Where Temple's bound loses for ¹Σ⁺, ³Σ⁺ and ³Π in CLi⁷⁺ at R = 0.4 bohr

Two electrons move in the continuum around fixed nuclei: C and Li are a distance R apart, where R = 0.4. In atomic units Ĥ = h₁ + h₂ + 1/r₁₂, with h = −∇²/2 − 6/r_C − 3/r_Li. Energies omit the nuclear repulsion, 18/0.4 = 45. The point group is C∞v, of whose rotations about the z axis only multiples of 45° are used to sort the states. In each of the sectors ¹Σ⁺ (totally symmetric), ³Σ⁺ and ³Π (transforming like x), the levels are E₀ ≤ E₁ ≤ …, with each multiplet counted once. How is a trial function's residual spread over kinetic energy, and what does weighting it gain?

Bounds are rounded outwards (lower ones and ρ down, upper ones up), and gaps and percentages come from the printed numbers. Gaps, w and w·m are rounded up, and shares of ‖r‖² down.

Certified lower bounds on the levels of h include −25.854 (1σ), −12.357 (2σ), −9.007 (1π), −7.890 (3σ), −4.990 (4σ), −4.566 (2π) and −4.167 (3π). Their sums bound the levels of Ĥ, as the repulsion is positive. Bazley's projection, 1/r₁₂ ≥ (Q r₁₂ Q)⁻¹ with Q spanned by the pairs of 38 orbitals, restores part of it:

sector | some low configurations without repulsion | Bazley's E₀ ≥ | Bazley's E₁ ≥
¹Σ⁺ | (1σ)² −51.708, 1σ 2σ −38.211, 1σ 3σ −33.744 | −48.382 | −35.820
³Σ⁺ | 1σ 2σ −38.211, 1σ 3σ −33.744, 1σ 4σ −30.844 | −36.404 | −32.462
³Π | 1σ 1π −34.861, 1σ 2π −30.420, 1σ 3π −30.021 | −33.288 | −29.493

For a normalized ψ of K symmetrized correlated Gaussians, λ = ⟨Ĥ⟩ is an upper bound and r = (Ĥ − λ)ψ is the residual. If λ < ρ ≤ E₁, then (Ĥ − E₀)(Ĥ − ρ) ≥ 0, which gives Temple's E₀ ≥ λ − ‖r‖²/(ρ − λ). Even with half its kinetic energy, h is certified to stay above −45. So with T the electrons' kinetic energy and any s > 0, Ĥ + c ≥ (T + s)/2 for c = 90 + s/2. Dividing the product by Ĥ + c discounts the residual's short wavelengths, and gives the weighted bound E₀ ≥ λ − μ(ρ + c)/(ρ − λ) for a certified μ ≥ 2⟨r|(T + s)⁻¹|r⟩. Both norms are rounded up far enough to cover the rounding of λ.

Both norms come from m(t) = ⟨r|exp(−tT)|r⟩, in which kinetic energies above about 1/t are damped: ‖r‖² = m(0), and μ must be at least 2∫exp(−st)m(t)dt over t > 0. That integrand is convex, so trapezoids overestimate it, and any μ ≥ Σ w·m will do. The weight w is exp(−st) times the lengths of the intervals beside t, with 2/s for the unbounded one. Each sector's first table has m for several bases, and that sum for the largest, all rounded up. Its second compares some smaller bases' gaps with their error, estimated by the height δ of their λ above the best one.

¹Σ⁺ has ρ = −35.82, s = 20 and c = 100:

t | m, K = 16 | m, K = 64 | m, K = 256 | w | w·m
0 | 130 | 20.8 | 4.92 | 5.00×10⁻⁸ | 2.46×10⁻⁷
5×10⁻⁸ | not computed | not computed | 0.463 | 2.00×10⁻⁷ | 9.26×10⁻⁸
2×10⁻⁷ | not computed | not computed | 0.0868 | 9.50×10⁻⁷ | 8.25×10⁻⁸
1×10⁻⁶ | not computed | 2.72 | 0.0186 | 4.80×10⁻⁶ | 8.93×10⁻⁸
5×10⁻⁶ | not computed | 1.07 | 0.00606 | 1.90×10⁻⁵ | 1.16×10⁻⁷
2×10⁻⁵ | 29.5 | 0.419 | 0.00239 | 9.50×10⁻⁵ | 2.28×10⁻⁷
0.0001 | 11.0 | 0.117 | 0.000806 | 0.000480 | 3.87×10⁻⁷
0.0005 | 3.55 | 0.0304 | 0.000263 | 0.00189 | 4.98×10⁻⁷
0.002 | 0.919 | 0.00832 | 8.43×10⁻⁵ | 0.00913 | 7.70×10⁻⁷
0.01 | 0.165 | 0.00108 | 1.21×10⁻⁵ | 0.0393 | 4.76×10⁻⁷
0.05 | 0.0149 | 7.24×10⁻⁵ | 9.12×10⁻⁷ | 0.0516 | 4.71×10⁻⁸

The sum is at most 3.04×10⁻⁶. With μ = 3.04×10⁻⁶ and λ = −48.0897984 the gap is 3.04×10⁻⁶·64.18/12.2697984 ≤ 0.0000160, against Temple's 4.92/12.2697984 ≤ 0.401. So E₀ ∈ [−48.0898144, −48.0897984].

K | λ | δ | ‖r‖² | μ | Temple gap/δ | weighted gap/δ
4 | −47.758 | 0.332 | 433 | 0.668 | 109 | 11
8 | −48.012 | 0.0778 | 301 | 0.189 | 317 | 13
16 | −48.076 | 0.0138 | 130 | 0.0331 | 769 | 13
32 | −48.0881 | 0.00170 | 43.3 | 0.00419 | 2076 | 13
64 | −48.08968 | 0.000118 | 20.8 | 0.000330 | 14366 | 15

³Σ⁺ has ρ = −32.47, s = 20 and c = 100:

t | m, K = 16 | m, K = 64 | m, K = 256 | w | w·m
0 | 169 | 25.7 | 4.86 | 2.00×10⁻⁷ | 9.72×10⁻⁷
2×10⁻⁷ | not computed | not computed | 0.353 | 1.00×10⁻⁶ | 3.53×10⁻⁷
1×10⁻⁶ | not computed | not computed | 0.101 | 4.80×10⁻⁶ | 4.85×10⁻⁷
5×10⁻⁶ | not computed | 3.48 | 0.0353 | 1.90×10⁻⁵ | 6.71×10⁻⁷
2×10⁻⁵ | 81.1 | 1.35 | 0.0153 | 9.50×10⁻⁵ | 1.46×10⁻⁶
0.0001 | 33.0 | 0.389 | 0.00570 | 0.000480 | 2.74×10⁻⁶
0.0005 | 9.98 | 0.0928 | 0.00180 | 0.00189 | 3.41×10⁻⁶
0.002 | 3.25 | 0.0275 | 0.000540 | 0.00913 | 4.94×10⁻⁶
0.01 | 0.546 | 0.00505 | 8.71×10⁻⁵ | 0.0393 | 3.43×10⁻⁶
0.05 | 0.0699 | 0.000556 | 6.98×10⁻⁶ | 0.0516 | 3.61×10⁻⁷

The sum is at most 1.89×10⁻⁵. With μ = 1.89×10⁻⁵ and λ = −36.370299 the gap is 1.89×10⁻⁵·67.53/3.900299 ≤ 0.000328, against Temple's 4.86/3.900299 ≤ 1.25. So E₀ ∈ [−36.370627, −36.370299].

K | λ | δ | ‖r‖² | μ | Temple gap/δ | weighted gap/δ
2 | −34.442 | 1.93 | 485 | 2.53 | 127 | 45
4 | −35.535 | 0.835 | 425 | 1.50 | 166 | 40
8 | −36.141 | 0.229 | 277 | 0.452 | 330 | 36
16 | −36.325 | 0.0453 | 169 | 0.101 | 968 | 39

³Π has ρ = −29.493, s = 20 and c = 100 (its Gaussians also reach ³Φ, which Bazley's bound puts above −27.869):

t | m, K = 16 | m, K = 64 | m, K = 256 | w | w·m
0 | 83.9 | 15.6 | 5.49 | 1.00×10⁻⁶ | 5.49×10⁻⁶
1×10⁻⁶ | not computed | not computed | 0.198 | 5.00×10⁻⁶ | 9.90×10⁻⁷
5×10⁻⁶ | not computed | 1.36 | 0.0528 | 1.90×10⁻⁵ | 1.01×10⁻⁶
2×10⁻⁵ | 22.6 | 0.503 | 0.0185 | 9.50×10⁻⁵ | 1.76×10⁻⁶
0.0001 | 6.38 | 0.147 | 0.00622 | 0.000480 | 2.99×10⁻⁶
0.0005 | 2.05 | 0.0476 | 0.00248 | 0.00189 | 4.69×10⁻⁶
0.002 | 0.696 | 0.0175 | 0.00105 | 0.00913 | 9.59×10⁻⁶
0.01 | 0.144 | 0.00357 | 0.000245 | 0.0393 | 9.63×10⁻⁶
0.05 | 0.0162 | 0.000343 | 2.57×10⁻⁵ | 0.0516 | 1.33×10⁻⁶

The sum is at most 3.75×10⁻⁵. With μ = 3.75×10⁻⁵ and λ = −33.246852 the gap is 3.75×10⁻⁵·70.507/3.753852 ≤ 0.000705, against Temple's 5.49/3.753852 ≤ 1.47. So E₀ ∈ [−33.247557, −33.246852].

K | λ | δ | ‖r‖² | μ | Temple gap/δ | weighted gap/δ
2 | −32.322 | 0.925 | 361 | 1.47 | 138 | 40
4 | −32.884 | 0.363 | 257 | 0.596 | 209 | 34
8 | −33.170 | 0.0769 | 160 | 0.147 | 566 | 37
16 | −33.235 | 0.0119 | 83.9 | 0.0237 | 1884 | 38
32 | −33.2453 | 0.00155 | 39.3 | 0.00336 | 6757 | 41

At most 2.72 m(t) of ‖r‖² can lie at kinetic energies T < 1/t, so the rest lies higher. That share is shown for the largest basis, using a lower bound on its ‖r‖². The table also gives the factors by which the error and the two norms fall as K grows, and the enclosure's width relative to the ionization energy (the ion's ground energy, from a separate trial function, less this level's upper bound: −25.850 + 48.089 = 22.239 for ¹Σ⁺, −25.850 + 36.370 = 10.520 for ³Σ⁺, −25.850 + 33.246 = 7.396 for ³Π).

sector | share of ‖r‖² | K | δ falls by | μ by | ‖r‖² by | width | seconds for the largest basis
¹Σ⁺ | 1 − 2.72·0.463/4.91 ≥ 74% at T > 20000000 | 16 → 64 | 117 | 100 | 6.3 | 0.000072% | 42
³Σ⁺ | 1 − 2.72·0.353/4.84 ≥ 80% at T > 5000000 | 4 → 16 | 18 | 15 | 2.5 | 0.0031% | 32
³Π | 1 − 2.72·0.198/5.46 ≥ 90% at T > 1000000 | 8 → 32 | 50 | 44 | 4.1 | 0.0095% | 53